The critical coupling of a sech-type well

(a) A particle in three dimensions has H = p² − λv, with ħ = 1, v = (1 − t²)(1 + t²/2) and t = tanh r. Enclose the coupling λ₁ above which it has a negative level.
(b) As in (a), with v = (1 + t²)(1 − t²).
(c) As in (a), with v = (1 − t²)(1 + 3t²).

Bounds are rounded outwards (lower ones down, upper ones up), and β is rounded up. Gaps and percentages come from the rounded numbers as printed.

(a) The lowest state is an s wave. Let f = rψ, which vanishes at r = 0 and is bounded at zero energy. Let G invert f ↦ −f″; here −(tⁿ)″ = n(1 − t²)((n + 1)tⁿ − (n − 1)tⁿ⁻²). Then 1/λ₁ is the top eigenvalue of the positive Birman–Schwinger operator K = Gv. The trace of K is ∫rv dr = 1/12 + (7/6) ln 2, so λ₁ ≥ 1/(1/12 + (7/6) ln 2) > 1.121069.

For f > 0 and g = Kf, −g″ = vf, so Barta's inequality and the Rayleigh quotient of g give inf f/g ≤ λ₁ ≤ ∫vfg/∫vg². Integrals use dr = dt/(1 − t²).

With f = t, vf = t − t³/2 − t⁵/2 and g = (1/24)h, where h = 15t + t³.
  (15 + t²)(f/g − 3/2) = 3/2 − 3t²/2 = (3/2)(1 − t²) ≥ 0
  ∫vfh = 5 + 17/10 + 1/14 = 237/35
  ∫vh² = 75 + 57/2 + 16/7 + 1/18 = 6668/63
So λ₁ ≥ 3/2 = 1.5 and λ₁ ≤ 24·(237/35)/(6668/63) = 12798/8335 < 1.535453.

By the trace, K's other eigenvalues are at most 1/12 + (7/6) ln 2 − 8335/12798 ≤ 0.25 = β. This f has ∫vf² = 1/3 + 1/10 = 13/30, and Temple's inequality for K gives λ₁ ≥ (∫vfg − β∫vf²)/(∫vg² − β∫vfg) = (79/280 − 0.25·(13/30))/(1667/9072 − 0.25·(79/280)) = 15768/10271 > 1.535196.

So 1.535196 ≤ λ₁ ≤ 1.535453, a gap of 0.017% of λ₁ itself. Numerically (uncertified) λ₁ ≈ 1.5353748. On the same scale the lower bounds 1.121069, 1.500000 and 1.535196 miss it by 27%, 2.3% and 0.012%, and the upper by 0.0051%.

(b) The trace of K is ∫rv dr = 1/6 + (4/3) ln 2, so λ₁ ≥ 1/(1/6 + (4/3) ln 2) > 0.91670.

With f = t, vf = t − t⁵ and g = (1/12)h, where h = 9t + t³.
  (9 + t²)(f/g − 6/5) = 6/5 − 6t²/5 = (6/5)(1 − t²) ≥ 0
  ∫vfh = 3 + 2 + 1/7 = 36/7
  ∫vh² = 27 + 99/5 + 19/7 + 1/9 = 15632/315
So λ₁ ≥ 6/5 = 1.2 and λ₁ ≤ 12·(36/7)/(15632/315) = 1215/977 < 1.24361.

By the trace, K's other eigenvalues are at most 1/6 + (4/3) ln 2 − 977/1215 ≤ 0.29 = β. This f has ∫vf² = 1/3 + 1/5 = 8/15, and Temple's inequality for K gives λ₁ ≥ (∫vfg − β∫vf²)/(∫vg² − β∫vfg) = (3/7 − 0.29·(8/15))/(977/2835 − 0.29·(3/7)) = 77652/62465 > 1.24312.

So 1.24312 ≤ λ₁ ≤ 1.24361, a gap of 0.039% of λ₁ itself. Numerically (uncertified) λ₁ ≈ 1.243451. On the same scale the lower bounds 0.91670, 1.20000 and 1.24312 miss it by 26%, 3.5% and 0.027%, and the upper by 0.013%.

(c) The trace of K is ∫rv dr = 1/2 + 2 ln 2, so λ₁ ≥ 1/(1/2 + 2 ln 2) > 0.5301399.

With f = t, vf = t + 2t³ − 3t⁵ and g = (1/4)h, where h = 5t + t³.
  (5 + t²)(f/g − 2/3) = 2/3 − 2t²/3 = (2/3)(1 − t²) ≥ 0
  ∫vfh = 5/3 + 16/5 + 3/7 = 556/105
  ∫vh² = 25/3 + 17 + 31/7 + 1/3 = 632/21
So λ₁ ≥ 2/3 > 0.6666666 and λ₁ ≤ 4·(556/105)/(632/21) = 278/395 < 0.7037975.

With f = 5t + t³, vf = 5t + 11t³ − 13t⁵ − 3t⁷ and g = (1/10)h, where h = 70t + 15t³ + t⁵.
  (70 + 15t² + t⁴)(f/g − 30/43) = 50/43 − 20t²/43 − 30t⁴/43 = (1 − t²)(50/43 + 30t²/43) ≥ 0
  ∫vfh = 350/3 + 239 + 65 + 61/9 + 3/11 = 42344/99
  ∫vh² = 4900/3 + 3360 + 6665/7 + 125 + 91/11 + 3/13 = 18255176/3003
So λ₁ ≥ 30/43 > 0.6976744 and λ₁ ≤ 10·(42344/99)/(18255176/3003) < 0.7036003.

By the trace, K's other eigenvalues are at most 1/2 + 2 ln 2 − 6845691/4816630 ≤ 0.47 = β. This f has ∫vf² = 25/3 + 17 + 31/7 + 1/3 = 632/21, and Temple's inequality for K gives λ₁ ≥ (∫vfg − β∫vf²)/(∫vg² − β∫vfg) = (21172/495 − 0.47·(632/21))/(4563794/75075 − 0.47·(21172/495)) > 0.7035881.

So 0.7035881 ≤ λ₁ ≤ 0.7036003, a gap of 0.0017% of λ₁ itself. Numerically (uncertified) λ₁ ≈ 0.70359620. On the same scale the lower bounds 0.5301399, 0.6666666, 0.6976744 and 0.7035881 miss it by 25%, 5.2%, 0.84% and 0.0012%, and the upper bounds 0.7037975 and 0.7036003 by 0.029% and 0.00058%.